Where Temple's bound loses for ¹Σ⁺, ³Σ⁺ and ³Π in BLiH⁷⁺ (line, R = 0.5 bohr)

Two electrons move in the continuum around fixed nuclei: B, H and Li lie on a line in that order, with spacing R, where R = 0.5. In atomic units Ĥ = h₁ + h₂ + 1/r₁₂, with h = −∇²/2 − 5/r_B − 1/r_H − 3/r_Li. Energies omit the nuclear repulsion, 3/0.5 + 5/0.5 + 15/1 = 31. The point group is C∞v, of whose rotations about the z axis only multiples of 45° are used to sort the states. In each of the sectors ¹Σ⁺ (totally symmetric), ³Σ⁺ and ³Π (transforming like x), the levels are E₀ ≤ E₁ ≤ …, with each multiplet counted once. How is a trial function's residual spread over kinetic energy, and what does weighting it gain?

Bounds are rounded outwards (lower ones and ρ down, upper ones up), and gaps and percentages come from the printed numbers. Gaps, w and w·m are rounded up, and shares of ‖r‖² down.

Certified lower bounds on the levels of h include −17.651 (1σ), −11.457 (2σ), −7.143 (1π), −6.222 (3σ), −5.864 (4σ), −4.603 (2π) and −3.568 (3π). Their sums bound the levels of Ĥ, as the repulsion is positive. Bazley's projection, 1/r₁₂ ≥ (Q r₁₂ Q)⁻¹ with Q spanned by the pairs of 37 orbitals, restores part of it:

sector | some low configurations without repulsion | Bazley's E₀ ≥ | Bazley's E₁ ≥
¹Σ⁺ | (1σ)² −35.302, 1σ 2σ −29.108, 1σ 3σ −23.873 | −32.653 | −27.703
³Σ⁺ | 1σ 2σ −29.108, 1σ 3σ −23.873, 1σ 4σ −23.515 | −27.964 | −22.727
³Π | 1σ 1π −24.794, 1σ 2π −22.254, 1σ 3π −21.219 | −23.587 | −21.383

For a normalized ψ of K symmetrized correlated Gaussians, λ = ⟨Ĥ⟩ is an upper bound and r = (Ĥ − λ)ψ is the residual. If λ < ρ ≤ E₁, then (Ĥ − E₀)(Ĥ − ρ) ≥ 0, which gives Temple's E₀ ≥ λ − ‖r‖²/(ρ − λ). Even with half its kinetic energy, h is certified to stay above −32. So with T the electrons' kinetic energy and any s > 0, Ĥ + c ≥ (T + s)/2 for c = 64 + s/2. Dividing the product by Ĥ + c discounts the residual's short wavelengths, and gives the weighted bound E₀ ≥ λ − μ(ρ + c)/(ρ − λ) for a certified μ ≥ 2⟨r|(T + s)⁻¹|r⟩. Both norms are rounded up far enough to cover the rounding of λ.

Both norms come from m(t) = ⟨r|exp(−tT)|r⟩, in which kinetic energies above about 1/t are damped: ‖r‖² = m(0), and μ must be at least 2∫exp(−st)m(t)dt over t > 0. That integrand is convex, so trapezoids overestimate it, and any μ ≥ Σ w·m will do. The weight w is exp(−st) times the lengths of the intervals beside t, with 2/s for the unbounded one. Each sector's first table has m for several bases, and that sum for the largest, all rounded up. Its second compares some smaller bases' gaps with their error, estimated by the height δ of their λ above the best one.

¹Σ⁺ has ρ = −27.703, s = 20 and c = 74:

t | m, K = 16 | m, K = 64 | m, K = 256 | w | w·m
0 | 69.1 | 13.2 | 2.50 | 2.00×10⁻⁷ | 5.00×10⁻⁷
2×10⁻⁷ | not computed | not computed | 0.104 | 1.00×10⁻⁶ | 1.04×10⁻⁷
1×10⁻⁶ | not computed | not computed | 0.0233 | 4.80×10⁻⁶ | 1.12×10⁻⁷
5×10⁻⁶ | not computed | 1.10 | 0.00724 | 1.90×10⁻⁵ | 1.38×10⁻⁷
2×10⁻⁵ | 23.6 | 0.484 | 0.00275 | 9.50×10⁻⁵ | 2.62×10⁻⁷
0.0001 | 8.30 | 0.158 | 0.000990 | 0.000480 | 4.76×10⁻⁷
0.0005 | 3.08 | 0.0415 | 0.000318 | 0.00189 | 6.02×10⁻⁷
0.002 | 1.08 | 0.0128 | 9.50×10⁻⁵ | 0.00913 | 8.68×10⁻⁷
0.01 | 0.196 | 0.00244 | 1.43×10⁻⁵ | 0.0393 | 5.62×10⁻⁷
0.05 | 0.0251 | 0.000225 | 1.18×10⁻⁶ | 0.0516 | 6.09×10⁻⁸

The sum is at most 3.69×10⁻⁶. With μ = 3.69×10⁻⁶ and λ = −32.4038173 the gap is 3.69×10⁻⁶·46.297/4.7008173 ≤ 0.0000364, against Temple's 2.50/4.7008173 ≤ 0.532. So E₀ ∈ [−32.4038537, −32.4038173].

K | λ | δ | ‖r‖² | μ | Temple gap/δ | weighted gap/δ
4 | −32.128 | 0.276 | 196 | 0.451 | 160 | 17
8 | −32.332 | 0.0718 | 113 | 0.137 | 340 | 19
16 | −32.389 | 0.0148 | 69.1 | 0.0323 | 996 | 22
32 | −32.4018 | 0.00202 | 30.0 | 0.00496 | 3161 | 24
64 | −32.40363 | 0.000187 | 13.2 | 0.000511 | 15017 | 27

³Σ⁺ has ρ = −22.727, s = 20 and c = 74:

t | m, K = 16 | m, K = 64 | m, K = 256 | w | w·m
0 | 57.4 | 11.6 | 2.01 | 2.00×10⁻⁷ | 4.02×10⁻⁷
2×10⁻⁷ | not computed | not computed | 0.143 | 1.00×10⁻⁶ | 1.43×10⁻⁷
1×10⁻⁶ | not computed | not computed | 0.0407 | 4.80×10⁻⁶ | 1.96×10⁻⁷
5×10⁻⁶ | not computed | 1.70 | 0.0149 | 1.90×10⁻⁵ | 2.84×10⁻⁷
2×10⁻⁵ | not computed | 0.802 | 0.00657 | 9.50×10⁻⁵ | 6.25×10⁻⁷
0.0001 | 11.3 | 0.287 | 0.00265 | 0.000480 | 1.28×10⁻⁶
0.0005 | 4.75 | 0.0888 | 0.000949 | 0.00189 | 1.80×10⁻⁶
0.002 | 1.78 | 0.0276 | 0.000320 | 0.00913 | 2.93×10⁻⁶
0.01 | 0.308 | 0.00505 | 5.36×10⁻⁵ | 0.0393 | 2.11×10⁻⁶
0.05 | 0.0348 | 0.000499 | 4.45×10⁻⁶ | 0.0516 | 2.30×10⁻⁷

The sum is at most 1.00×10⁻⁵. With μ = 1.00×10⁻⁵ and λ = −27.9392078 the gap is 1.00×10⁻⁵·51.273/5.2122078 ≤ 0.0000984, against Temple's 2.01/5.2122078 ≤ 0.386. So E₀ ∈ [−27.9393062, −27.9392078].

K | λ | δ | ‖r‖² | μ | Temple gap/δ | weighted gap/δ
4 | −27.607 | 0.332 | 157 | 0.479 | 97 | 15
8 | −27.834 | 0.105 | 103 | 0.165 | 192 | 16
16 | −27.915 | 0.0242 | 57.4 | 0.0504 | 457 | 21
32 | −27.9348 | 0.00441 | 33.4 | 0.00980 | 1454 | 22
64 | −27.93883 | 0.000378 | 11.6 | 0.000948 | 5888 | 25

³Π has ρ = −21.383, s = 20 and c = 74 (its Gaussians also reach ³Φ, which Bazley's bound puts above −19.711):

t | m, K = 16 | m, K = 64 | m, K = 256 | w | w·m
0 | 41.4 | 9.91 | 3.27 | 1.00×10⁻⁶ | 3.27×10⁻⁶
1×10⁻⁶ | not computed | not computed | 0.174 | 5.00×10⁻⁶ | 8.70×10⁻⁷
5×10⁻⁶ | not computed | 1.42 | 0.0585 | 1.90×10⁻⁵ | 1.12×10⁻⁶
2×10⁻⁵ | not computed | 0.712 | 0.0244 | 9.50×10⁻⁵ | 2.32×10⁻⁶
0.0001 | 5.39 | 0.226 | 0.00783 | 0.000480 | 3.76×10⁻⁶
0.0005 | 2.32 | 0.0599 | 0.00258 | 0.00189 | 4.88×10⁻⁶
0.002 | 0.884 | 0.0217 | 0.00106 | 0.00913 | 9.68×10⁻⁶
0.01 | 0.216 | 0.00491 | 0.000277 | 0.0393 | 1.09×10⁻⁵
0.05 | 0.0289 | 0.000672 | 3.36×10⁻⁵ | 0.0516 | 1.74×10⁻⁶

The sum is at most 3.86×10⁻⁵. With μ = 3.86×10⁻⁵ and λ = −23.555844 the gap is 3.86×10⁻⁵·52.617/2.172844 ≤ 0.000935, against Temple's 3.27/2.172844 ≤ 1.51. So E₀ ∈ [−23.556779, −23.555844].

K | λ | δ | ‖r‖² | μ | Temple gap/δ | weighted gap/δ
1 | −21.500 | 2.06 | 168 | 2.75 | 697 | 600
2 | −22.945 | 0.611 | 172 | 0.856 | 180 | 47
4 | −23.320 | 0.236 | 123 | 0.296 | 269 | 34
8 | −23.489 | 0.0668 | 78.6 | 0.110 | 559 | 41
16 | −23.541 | 0.0148 | 41.4 | 0.0292 | 1296 | 48

At most 2.72 m(t) of ‖r‖² can lie at kinetic energies T < 1/t, so the rest lies higher. That share is shown for the largest basis, using a lower bound on its ‖r‖². The table also gives the factors by which the error and the two norms fall as K grows, and the enclosure's width relative to the ionization energy (the ion's ground energy, from a separate trial function, less this level's upper bound: −17.646 + 32.403 = 14.757 for ¹Σ⁺, −17.646 + 27.939 = 10.293 for ³Σ⁺, −17.646 + 23.555 = 5.909 for ³Π).

sector | share of ‖r‖² | K | δ falls by | μ by | ‖r‖² by | width | seconds for the largest basis
¹Σ⁺ | 1 − 2.72·0.104/2.49 ≥ 88% at T > 5000000 | 16 → 64 | 79 | 63 | 5.2 | 0.00025% | 50
³Σ⁺ | 1 − 2.72·0.143/2.00 ≥ 80% at T > 5000000 | 16 → 64 | 64 | 53 | 4.9 | 0.00096% | 48
³Π | 1 − 2.72·0.174/3.25 ≥ 85% at T > 1000000 | 4 → 16 | 16 | 10 | 3.0 | 0.016% | 79